Delsarte–Yudin and Cohn–Woo three-point bounds for 85 particles on the sphere S⁸ with the Riesz repulsion 1/r⁶

N = 85 classical particles lie on the unit sphere in ℝ⁹, and r is the chord between two. The energy E sums 1/r⁶ over all 3570 pairs, and E₀ is its minimum.

Bounds are rounded outwards (lower ones down, upper ones up). The percentages that pairs and triples leave or close come from the printed bounds, and shares of the slack are rounded so that they add up.

With t = x·y = 1 − r²/2, a pair has f(t) = 1/(2 − 2t)³. The zonal polynomials of S⁸ are P₁ = t, P₂ = (9t² − 1)/8, P₃ = (11t³ − 3t)/8, P₄ = (143t⁴ − 66t² + 3)/80, P₅ = (39t⁵ − 26t³ + 3t)/16, … By the addition theorem, each structure factor S_k = 1 + (2/85) Σ_pairs P_k(t) is a sum of squares. For h = Σ c_k P_k,
E = 3612.5 c₀ − 42.5 h(1) + Σ_pairs (f − h) + 42.5 Σ_(k≥1) c_k S_k,
so E₀ ≥ 3612.5 c₀ − 42.5 h(1) if h ≤ f and c₁, c₂, … ≥ 0.

Where should h touch f? The uniform moments are ⟨t^j⟩ = 0, 1/9, 0, 1/33, 0, … If S₁ to S_m vanished, a particle's 84 partners would have Σ t^j = 85⟨t^j⟩ − 1 = −1, 76/9, −1, 52/33, −1, … up to j = m. Rule m, the Gauss or Radau quadrature for these sums, puts w partners at each root t of a polynomial. As f's derivatives are nonnegative, its Hermite interpolant there is an h ≤ f. Each has c_k ≥ 0, and proves E₀ ≥ 42.5 Σ w f. The last column is the rule's own 1 + Σ w P_(m+1)(t), which no real configuration can make negative. All entries are calculated from the unrounded t and w.
m | polynomial | t (w) | f(t) | lower bound | S_(m+1)
1 | 84t + 1 | −0.012 (84) | 0.1206 | 430 | −9.5
2 | (t + 1)(747t − 67) | −1 (7.83), 0.090 (76.17) | 0.01563, 0.1657 | 541 | −9.3
3 | 675t² + 72t − 67 | −0.373 (36.55), 0.266 (47.45) | 0.04831, 0.3164 | 712.9 | −1.1
4 | (t + 1)(737t² + 10t − 67) | −1 (0.89), −0.308 (40.81), 0.295 (42.3) | 0.01563, 0.05581, 0.3564 | 738.2 | 0.23
At m = 5, 341t³ + 396t² − 21t − 36 has a root outside (−1, 1). Rule 4 has S₆ = 3.3, S₇ = 0.036, S₈ = 1.1, S₉ = 0.15, S₁₀ = 2.2, and nothing negative up to k = 18, so by duality those degrees add nothing.

For an explicit h of degree 4, round the nodes to −1, −0.3, −0.3, 0.3, 0.3 (doubled where h is tangent). Calculated unrounded and shown to 4 decimals, f's divided differences are
order 0: 0.0156, 0.0569, 0.0569, 0.3644, 0.3644
order 1: 0.059, 0.1313, 0.5126, 1.5618
order 2: 0.1033, 0.6354, 1.7488
order 3: 0.4093, 1.8556
order 4: 1.1126
h = 0.0156 + 0.059(t + 1) + 0.1033(t + 1)(t + 0.3) + 0.4093(t + 1)(t + 0.3)² + 1.1126(t + 1)(t + 0.3)²(t − 0.3)
= 0.1124 + 0.3456t + 0.9919t² + 1.8556t³ + 1.1126t⁴
= 0.2563 + 0.8516 P₁ + 1.3381 P₂ + 1.3496 P₃ + 0.6224 P₄.
Here f − h = (t + 1)(t + 0.3)²(t − 0.3)² f⁽⁵⁾(ξ)/120 ≥ 0, h(1) = 4.418 and E₀ ≥ 738.

Could real particles follow rule 4? Call its shells A, B, C. The polynomials ℓ_a = Σ ℓ_ak P_k that are 1 on shell a and 0 on the others are 0.0226 + 0.0152 P₁ + 0.9926 P₂, 0.4403 − 1.6904 P₁ − 2.1307 P₂, 0.5371 + 1.6753 P₁ + 1.1382 P₂. Sums of their products would be uniform averages, so a pair in shell c, at t, would carry 85 Σ ℓ_ak ℓ_bk P_k(t)/n_k − ℓ_a(1)δ_bc − ℓ_b(1)δ_ac triangles with the other sides a and b, where n_k = 1, 9, 44 counts harmonics. The table uses the unrounded t and ℓ, and takes each triangle on one of its sides.
ab on c | Gram determinant | count
AA on A | −4 | −0.116
AB on A | −1.712 | 0.381
AC on A | −0.497 | −0.378
BB on A | −0.38 | −1.737
BC on A | −0.0002 | 42.164
CC on A | −0.348 | 0.518
BB on B | 0.656 | 14.762
BC on B | 0.779 | 25.085
CC on B | 0.677 | 16.303
CC on C | 0.791 | 25.567
The count is negative for AA on A, AC on A and BB on A. The count is positive, although a negative determinant forbids the triangle, for AB on A, BC on A and CC on A.

For three distinct particles x, y, z let u = x·y, v = x·z, p = y·z − uv and q = (1 − u²)(1 − v²). The zonal polynomials of the azimuths about x become Q₀ = 1, Q₁ = p, Q₂ = (8p² − q)/7, Q₃ = (10p³ − 3pq)/7, Q₄ = (40p⁴ − 20p²q + q²)/21, Q₅ = (56p⁵ − 40p³q + 5pq²)/21, … Averaged over triples, M_k[i, j] = 83⟨u^i v^j Q_k⟩ + ⟨u^(i+j) (1 − u²)^k⟩ is positive semidefinite, by the same addition theorem, and the Gram determinant requires q ≥ p². A semidefinite program adds this up to total degree D, and interval arithmetic verifies its bound.
D | moments | nearest shells t (w) with w > 0.06, uncertified | lower bound | seconds
8 | 40 | −1 (0.9), −0.81 (0.1), −0.31 (40.8), 0.29 (42.2), 0.46 (0.1) | 738.7 | 0.4
10 | 66 | −1 (0.8), −0.88 (0.2), −0.35 (7.7), −0.29 (33.3), 0.3 (42) | 739.4 | 1.1
12 | 101 | −1 (0.8), −0.56 (0.9), −0.3 (40.2), 0.05 (0.4), 0.3 (41.7) | 739.9 | 5.0
14 | 146 | …, −0.58 (0.6), −0.31 (39.3), −0.17 (1.2), 0.1 (0.7), 0.3 (41.4) | 740.2 | 13
16 | 203 | …, −0.41 (1.4), −0.3 (39.2), −0.002 (0.2), 0.2 (1.5), 0.3 (40.5) | no gain | 28

The best of 1000 numerical descents has, numerically, 25 kinds of site, with t from −1 to 0.424. Its verified energy gives 740.2 ≤ E₀ ≤ 751.4. Pairs alone leave 1.8% of the upper bound. Triples close 3.8% of that at D = 8, 9.1% at D = 10, 12.9% at D = 12, 15.2% at D = 14 and 15.2% at D = 16, leaving 1.5%.

At D = 12 the gain over pairs (uncertified) falls to 29% without M₁, 52% without M₂ and 30% without M₃. It stays above 95% without any one of q ≥ p², M₀, M₄ and M₅. These tests don't cover the other constraints. At D = 16, S₁ to S₆ are 0.00019, 0.00020, 0, 0.034, 0.24, 3.2 in the relaxed optimum (where 0 means under 10⁻⁴) and 1.7×10⁻⁶, 0.013, 0.0076, 0.13, 0.32, 2.9 in the trial. On the trial, the certificate's slack comes from penalized triangles (48%), M₃ (27%), M₂ (13%), M₄ (7%) and smaller terms (5%). No pair's slack can exceed the gap, so interval bounds on it show that a ground state has every r ≥ 0.54.